Ising model on the spinel cation lattice, with J₁, J₂, J₅′ and h

The infinite spinel cation lattice has sites (1,1,−3), (3,−1,−1) of type A and (0,0,0), (2,2,0), (2,0,2), (0,2,2) of type B, repeated with periods (4,4,0), (4,0,4) and (0,4,4), with metric R² = x² + y² + z². Each site has a spin σ = ±1, and H = Σ J σᵢσⱼ − Σ h σᵢ, counting each pair once, with couplings labelled by symmetry class.

class | R² | example | pairs per site
1 | 8 | (0,0,0) to (2,2,0), B–B | 2
2 | 11 | (−3,1,1) to (0,0,0), A–B | 4
5′ | 27 | (3,3,3) to (0,0,0), A–B, Δz = ±3 | 4/3

Bound the ground-state energy per site, E₀, for (J₁, J₂, J₅′, h) = (4, −3, 1, 5), (3, 1, 1, 1), (3, 1, 1, 6), (−3, −2, 1, 1), (3, −2, 1, 1) and (10, 3, 7, 13).

With spatial averages M = ⟨σ⟩ and C = ⟨σᵢσⱼ⟩, the energy per site is E = 2J₁C₁ + 4J₂C₂ + (4/3)J₅′C₅′ − (1/3)hM_A − (2/3)hM_B. An inequality that holds in every state of a small cluster can be averaged over all the cluster's symmetry images. That makes it a linear constraint on these moments in any configuration, periodic or not. Below, a, b, c, … are the values on a cluster's sites, in order, and brackets give the classes of their pairs. Each step adds a constraint that the last optimum violates, and minimizes E again. The steps were picked from a wider search, with the final certificate known.

For (4, −3, 1, 5), E = −(5/3)M_A − (10/3)M_B + 8C₁ − 12C₂ + (4/3)C₅′. Term by term, E ≥ −79/3 at the moments (M_A, M_B, C₁, C₂, C₅′) = (1, 1, −1, 1, −1).
On the pair a (0,0,0), b (2,2,0) [types BB; in class 1], L₁ = ⟨(1−a)(1−b)⟩ = 1 − 2M_B + C₁ ≥ 0. It was −2 at the last optimum; now linear programming gives E ≥ −23 at (1, 0, −1, 1, −1).
On (0,0,0), (−3,1,1) [types BA; in class 2], L₂ = ⟨(1+a)(1−b)⟩ = 1 − M_A + M_B − C₂ ≥ 0. It was −1; now E ≥ −64/3 at (0, 0, −1, 1, −1).
On the triangle a (0,0,0), b (−3,1,1), c (0,2,2) [types BAB; ac in class 1; ab, bc in 2], ⟨(a−b+c)²⟩ = 3 + 2C₁ − 4C₂ ≥ 1, as the sum is odd, so L₃ = 1 + C₁ − 2C₂ ≥ 0. It was −2; now E ≥ −11 at (1, 0, −1, 0, −1).
On (0,0,0), (3,3,3) [types BA; in class 5′], L₄ = ⟨(1−a)(1−b)⟩ = 1 − M_A − M_B + C₅′ ≥ 0. It was −1; now E ≥ −29/3 at (1, 0, −1, 0, 0).
On (0,0,0), (2,2,0), (2,0,2) [types BBB; all pairs in class 1], (a+b+c)² ≥ 1 gives L₅ = 1 + 3C₁ ≥ 0. It was −2; now E ≥ −9 at (1, 1/3, −1/3, 1/3, 1/3).
On the regular tetrahedron a (0,0,0), b (2,2,0), c (2,0,2), d (0,2,2) [types BBBB; all pairs in class 1], ⟨(a+b+c+d−1)²⟩ = 5 − 8M_B + 12C₁ ≥ 1, so L₆ = 1 − 2M_B + 3C₁ ≥ 0. It was −2/3; now E ≥ −26/3 at (1, 1/2, 0, 1/2, 1/2).
The certificate is E + 26/3 = (1/2)L₁ + 6L₃ + (4/3)L₄ + (1/2)L₆ + (1/3)(1 − M_A), in which no term is negative. From above, a search of periodic cells suggests σ = −1 only where x − y + z ≡ 4 mod 8 (6-site cell). Per cell 6 of 12, 6 of 24 and 2 of 8 pairs are antiparallel, which matches the optimum, so E₀ = −26/3.
Relative to the ordering energy (a uniformly random configuration’s energy minus this one’s), 26/3, the gap went 204%, 165%, 146%, 27%, 12%, 3.8%, 0, and dropping one constraint reopens it to 3.8% (L₁), 85% (L₃), 23% (L₄) or 3.8% (L₆). For general couplings the multipliers are (h − 2J₁ − 2J₂ − 2J₅′)/2 on L₁, −2J₂ on L₃, 4J₅′/3 on L₄, (6J₁ + 6J₂ + 2J₅′ − h)/6 on L₆ and (h − 4J₅′)/3 on (1 − M_A). Varying J₅′ alone, the proof holds for 0 ≤ J₅′ ≤ 5/4.

For (3, 1, 1, 1), E = −(1/3)M_A − (2/3)M_B + 6C₁ + 4C₂ + (4/3)C₅′. With L₁ to L₆, E ≥ −22/3 at (0, 0, −1/3, −1, −1).
On the sites of L₃, (a+b+c)² ≥ 1 gives L₇ = 1 + C₁ + 2C₂ ≥ 0. It was −4/3; now E ≥ −14/3 at (0, 0, −1/3, −1/3, −1).
On (0,0,0), (2,2,0), (−1,−1,3) [types BBA; ab in 1; ac in 2; bc in 5′], (a+b+c)² ≥ 1 gives L₈ = 1 + C₁ + C₂ + C₅′ ≥ 0. It was −2/3; now E ≥ −4 at (2/3, 0, −1/3, −1/3, −1/3).
On a (3,−1,−1), b (0,0,0), c (2,2,0), d (2,0,2), e (0,2,2) [types ABBBB; bc, bd, be, cd, ce, de in 1; ab, ac, ad in 2; ae in 5′], ⟨(a+b+c+d+e)²⟩ = 5 + 12C₁ + 6C₂ + 2C₅′ ≥ 1, so L₉ = 2 + 6C₁ + 3C₂ + C₅′ ≥ 0. It was −4/3; now E ≥ −3 at (0, 1/2, 0, −1/2, −1/2).
On the sites of L₉, ⟨(2a+b+c+d+e−1)²⟩ = 9 − 4M_A − 8M_B + 12C₁ + 12C₂ + 4C₅′ ≥ 1, so L₁₀ = 2 − M_A − 2M_B + 3C₁ + 3C₂ + C₅′ ≥ 0. It was −1; now E ≥ −8/3 at (1, −1/2, 0, −1/2, −1/2).
The certificate is E + 8/3 = (1/4)L₇ + (1/4)L₈ + (3/4)L₉ + (1/3)L₁₀. Take σ = −1 only where x − y + z ≡ 3, 4, 5 mod 8 (6-site cell). Per cell 6 of 12, 18 of 24 and 6 of 8 pairs are antiparallel, and the moments are (−1, 1/2, 0, −1/2, −1/2), so E₀ = −8/3.
Relative to the ordering energy, 8/3, the gap went 175%, 75%, 50%, 13%, 0, and dropping one constraint reopens it to 7.5% (L₇), 4.2% (L₈), 38% (L₉) or 13% (L₁₀).

For (3, 1, 1, 6), E = −2M_A − 4M_B + 6C₁ + 4C₂ + (4/3)C₅′. With L₁ to L₁₀, E ≥ −4 at (1, 1/2, 0, −1/3, 1).
The certificate is E + 4 = (2/3)L₆ + (4/3)L₁₀ + (2/3)(1 − M_A). Take σ = −1 only where x ≡ 2 mod 4 (6-site cell). Per cell 8 of 12, 12 of 24 and 4 of 8 pairs are antiparallel, and the moments are (1, 0, −1/3, 0, 0), so E₀ = −4.
Relative to the ordering energy, 4, dropping one constraint reopens the gap to 11% (L₆) or 33% (L₁₀).

For (−3, −2, 1, 1), E = −(1/3)M_A − (2/3)M_B − 6C₁ − 8C₂ + (4/3)C₅′. With L₁ to L₁₀, E ≥ −47/3 at (−1, 1, 1, 1, −1).
On the sites of L₂, L₁₁ = ⟨(1−a)(1+b)⟩ = 1 + M_A − M_B − C₂ ≥ 0. It was −2; now E ≥ −46/3 at (0, 0, 1, 1, −1).
On the sites of L₈, (b+c−a)² ≥ 1 gives L₁₂ = 1 − C₁ − C₂ + C₅′ ≥ 0. It was −2; now E ≥ −41/3 at (1, 1, 1, 1, 1).
The certificate is E + 41/3 = (1/2)L₄ + (1/6)L₁₁ + (5/6)L₁₂ + (31/6)(1 − C₁) + 7(1 − C₂). Take σ = +1 everywhere. Per cell 0 of 12, 0 of 24 and 0 of 8 pairs are antiparallel, which matches the optimum, so E₀ = −41/3.
Relative to the ordering energy, 41/3, the gap went 15%, 12%, 0, and dropping one constraint reopens it to 12% (L₁₂). Dropping just L₄ or L₁₁ costs nothing. As M_B = 1 − (1/2)L₄ − (1/2)L₁₁ + (1/2)L₁₂ − (1/2)(1 − C₁), and M_B ≤ 1 always, any configuration within ε of E₀ has 1 − 3ε ≤ M_B ≤ 1.

For (3, −2, 1, 1), E = −(1/3)M_A − (2/3)M_B + 6C₁ − 8C₂ + (4/3)C₅′. With L₁ to L₁₂, E ≥ −6 at (0, 0, −1/3, 1/3, −1).
On (3,−1,−1), (0,0,0), (3,3,3) [types ABA; ab in 2; bc in 5′; ac in a further class 6, with R² = 32], (b+c−a)² ≥ 1 gives 1 − C₂ + C₅′ − C₆ ≥ 0. On a (1,1,−3), b (3,−1,−1), c (−1,3,−1), d (0,0,0), e (2,2,0) [types AAABB; de in 1; ad, ae, bd, be, cd, ce in 2; ab, ac in a further class 3, with R² = 12; bc in 6], ⟨(a+b+c−d−e)²⟩ = 5 + 2C₁ − 12C₂ + 4C₃ + 2C₆ ≥ 1, so 2 + C₁ − 6C₂ + 2C₃ + C₆ ≥ 0. On the centred tetrahedron a (5,−3,−3), b (1,1,−3), c (3,−1,−1), d (1,−3,1), e (5,1,1) [types AAAAA; ac, bc, cd, ce in 3; ab, ad, ae, bd, be, de in 6], ⟨(a+b−c+d+e)²⟩ = 5 − 8C₃ + 12C₆ ≥ 1, so 1 − 2C₃ + 3C₆ ≥ 0. Adding these three with weights 4, 1 and 1 cancels C₃ and C₆ and leaves L₁₃ = 7 + C₁ − 10C₂ + 4C₅′ ≥ 0. It was −2/3; now E ≥ −35/6 at (1/6, 0, −1/3, 1/3, −5/6).
On the sites of L₉, ⟨(b+c+d+e−a)²⟩ = 5 + 12C₁ − 6C₂ − 2C₅′ ≥ 1, so L₁₄ = 2 + 6C₁ − 3C₂ − C₅′ ≥ 0. It was −1/6; now E ≥ −40/7 at (1/7, 1/14, −2/7, 5/14, −11/14).
On (0,0,0), (2,2,0), (4,−2,2) [types BBB; ab in 1; ac, bc in a further class 4, with R² = 24], (a+b−c)² ≥ 1 gives 1 + C₁ − 2C₄ ≥ 0. On (3,−1,−1), (0,0,0), (3,3,3) [types ABA; ab in 2; bc in 5′; ac in 6], (b+c−a)² ≥ 1 gives 1 − C₂ + C₅′ − C₆ ≥ 0. On a (−2,−2,0), b (0,0,0), c (−3,1,1), d (0,2,2), e (−1,−1,3) [types BBABA; ab, bd in 1; ac, ae, bc, be, cd, de in 2; ce in 3; ad in 4], ⟨(a+b−c+d−e)²⟩ = 5 + 4C₁ − 12C₂ + 2C₃ + 2C₄ ≥ 1, so 2 + 2C₁ − 6C₂ + C₃ + C₄ ≥ 0. On the centred tetrahedron a (5,−3,−3), b (1,1,−3), c (3,−1,−1), d (1,−3,1), e (5,1,1) [types AAAAA; ac, bc, cd, ce in 3; ab, ad, ae, bd, be, de in 6], ⟨(a+b−c+d+e)²⟩ = 5 − 8C₃ + 12C₆ ≥ 1, so 1 − 2C₃ + 3C₆ ≥ 0. Adding these four with weights 1, 3, 2 and 1 cancels C₃, C₄ and C₆ and leaves L₁₅ = 9 + 5C₁ − 15C₂ + 3C₅′ ≥ 0. It was −1/7; now E ≥ −267/47 at (5/47, 1/47, −15/47, 15/47, −41/47).
The certificate is E + 267/47 = (1/3)L₄ + (1/6)L₆ + (23/94)L₁₃ + (32/47)L₁₄ + (11/47)L₁₅. Take σ = −1 only at (0,2,−6), (1,1,−3), (0,−2,−2), (2,4,−2), (0,6,−2), (3,−1,−1), (6,−2,0), (0,0,0), (−6,2,0), (1,−3,1), (0,−6,2), (2,0,2), (−1,−1,3), (−5,3,3), (−2,2,4), (0,4,4), (1,1,5), (0,−2,6), (0,0,8), with periods (8,−4,4), (4,8,−4), (−4,4,8) (42-site cell). Per cell 54 of 84, 60 of 168 and 46 of 56 pairs are antiparallel, and the moments are (1/7, 1/14, −2/7, 2/7, −9/14), so −267/47 ≤ E₀ ≤ −104/21. The gap, (1/3)·(1/7) + (23/94)·(9/7) + (32/47)·(1/14) + (11/47)·(19/14) = 719/987, comes from L₄ = 1/7, L₁₃ = 9/7, L₁₄ = 1/14 and L₁₅ = 19/14. The search did not close it.
Relative to the ordering energy, 104/21, the gap went 21%, 18%, 15%, 15%, and dropping one constraint widens it to 19% (L₄), 17% (L₆) or 17% (L₁₄). Dropping another loses only 0.27% (L₁₃) or 0.68% (L₁₅) of that energy. The simpler choice of σ = −1 only where 5x − 3y + z ≡ 1, 7, 12, 20 mod 24 (18-site cell) has moments (1/3, 0, −1/3, 2/9, −2/3), so the certificate's nonzero terms are L₁₃ = 16/9 and L₁₅ = 2, and it lies (23/94)·(16/9) + (11/47)·2 = 382/423 above the lower bound.

For (10, 3, 7, 13), E = −(13/3)M_A − (26/3)M_B + 20C₁ + 12C₂ + (28/3)C₅′. With L₁ to L₁₅, E ≥ −27/2 at (0, 1/4, −1/6, −1/12, −3/4).
On a (3,−1,−1), b (−1,3,−1), c (0,0,0), d (2,2,0), e (2,0,2), f (0,2,2), g (−1,−1,3), k (3,3,3) [types AABBBBAA], add these lines, whose means follow the arrows:
  −(a + b + g + k) → −4M_A
  −2(c + d + e + f) → −8M_B
  3(cd + ce + cf + de + df + ef) → 18C₁
  ac + ad + ae + bc + bd + bf + cg + dk + eg + ek + fg + fk → 12C₂
  2(af + be + ck + dg) → 8C₅′
Over 2⁸ states the least sum is −10, so L₁₆ = 5 − 2M_A − 4M_B + 9C₁ + 6C₂ + 4C₅′ ≥ 0. It was −1; now E ≥ −143/12 at (1/16, −1/32, −5/16, 9/32, −31/32).
On (0,0,0), (5,1,1), (3,3,3) [types BAA; bc in 3; ab in a further class 5, with R² = 27; ac in 5′], (a+b+c)² ≥ 1 gives 1 + C₅′ + C₃ + C₅ ≥ 0. On (3,−1,−1), (0,0,0), (3,3,3) [types ABA; ab in 2; bc in 5′; ac in 6], (b+c−a)² ≥ 1 gives 1 − C₂ + C₅′ − C₆ ≥ 0. On a (0,0,0), b (2,2,0), c (−3,1,1), d (2,0,2), e (0,2,2) [types BBABB; ab, ad, ae, bd, be, de in 1; ac, ce in 2; bc, cd in 5], ⟨(a+b−c+d+e)²⟩ = 5 + 12C₁ − 4C₂ − 4C₅ ≥ 1, so 1 + 3C₁ − C₂ − C₅ ≥ 0. On the centred tetrahedron a (5,−3,−3), b (1,1,−3), c (3,−1,−1), d (1,−3,1), e (5,1,1) [types AAAAA; ac, bc, cd, ce in 3; ab, ad, ae, bd, be, de in 6], ⟨(a+b−c+d+e)²⟩ = 5 − 8C₃ + 12C₆ ≥ 1, so 1 − 2C₃ + 3C₆ ≥ 0. Adding these four with weights 2, 3, 2 and 1 cancels C₃, C₅ and C₆ and leaves L₁₇ = 8 + 6C₁ − 5C₂ + 5C₅′ ≥ 0. It was −1/8; now E ≥ −131/11 at (−1/11, 1/11, −3/11, 3/11, −1).
On (0,0,0), (5,1,1), (3,3,3) [types BAA; bc in 3; ab in 5; ac in 5′], (a+b+c)² ≥ 1 gives 1 + C₅′ + C₃ + C₅ ≥ 0. On (3,−1,−1), (0,0,0), (3,3,3) [types ABA; ab in 2; bc in 5′; ac in 6], (b+c−a)² ≥ 1 gives 1 − C₂ + C₅′ − C₆ ≥ 0. On the centred tetrahedron a (5,−3,−3), b (1,1,−3), c (3,−1,−1), d (1,−3,1), e (5,1,1) [types AAAAA; ac, bc, cd, ce in 3; ab, ad, ae, bd, be, de in 6], ⟨(a+b−c+d+e)²⟩ = 5 − 8C₃ + 12C₆ ≥ 1, so 1 − 2C₃ + 3C₆ ≥ 0. On a (1,1,−3), b (0,0,0), c (2,2,0), d (1,−3,1), e (5,1,1), f (2,0,2) [types ABBAAB; bc, bf, cf in 1; ab, ac, bd, ce, df, ef in 2; af, be, cd in 5; ad, ae, de in 6], ⟨(b+c+f−a−d−e−1)²⟩ = 7 + 6M_A − 6M_B + 6C₁ − 12C₂ − 6C₅ + 6C₆ ≥ 1, so 1 + M_A − M_B + C₁ − 2C₂ − C₅ + C₆ ≥ 0. Adding these four with weights 2, 5, 1 and 2 cancels C₃, C₅ and C₆ and leaves L₁₈ = 10 + 2M_A − 2M_B + 2C₁ − 9C₂ + 7C₅′ ≥ 0. It was −4/11; now E ≥ −881/74 at (−1/74, 2/37, −11/37, 21/74, −71/74).
The certificate is E + 881/74 = (23/222)L₄ + (19/888)L₆ + (17/8)L₁₆ + (39/296)L₁₇ + (3/296)L₁₈. Take σ = −1 only at (0,2,−6), (3,3,−5), (1,1,−3), (0,−2,−2), (2,4,−2), (3,−1,−1), (3,7,−1), (0,−8,0), (6,−2,0), (0,0,0), (−6,2,0), (10,2,0), (6,6,0), (0,8,0), (1,−3,1), (1,5,1), (9,5,1), (1,13,1), (2,0,2), (−2,4,2), (−1,−1,3), (−5,3,3), (0,4,4), (0,−2,6), (2,0,10), with periods (4,4,8), (−4,8,4), (8,8,−8) (54-site cell). Per cell 66 of 108, 86 of 216 and 70 of 72 pairs are antiparallel, and the moments are (−1/9, 1/6, −2/9, 11/54, −17/18), so −881/74 ≤ E₀ ≤ −106/9. The gap, (39/296)·(25/27) + (3/296)·(5/9) = 85/666, comes from L₁₇ = 25/27 and L₁₈ = 5/9. The search did not close it.
Relative to the ordering energy, 106/9, the gap went 15%, 1.2%, 1.1%, 1.1%, and dropping one constraint widens it to 15% (L₁₆) or 1.2% (L₁₇). Dropping another loses only 0.031% (L₄), 0.0082% (L₆) or 0.031% (L₁₈) of that energy. The simpler choice of σ = −1 only where 5x − 3y + z ≡ 1, 7, 12, 20 mod 24 (18-site cell) has moments (1/3, 0, −1/3, 2/9, −2/3), so the certificate's nonzero terms are L₁₇ = 14/9 and L₁₈ = 10/3, and it lies (39/296)·(14/9) + (3/296)·(10/3) = 53/222 above the lower bound.

The searches whose results were kept took 3 s.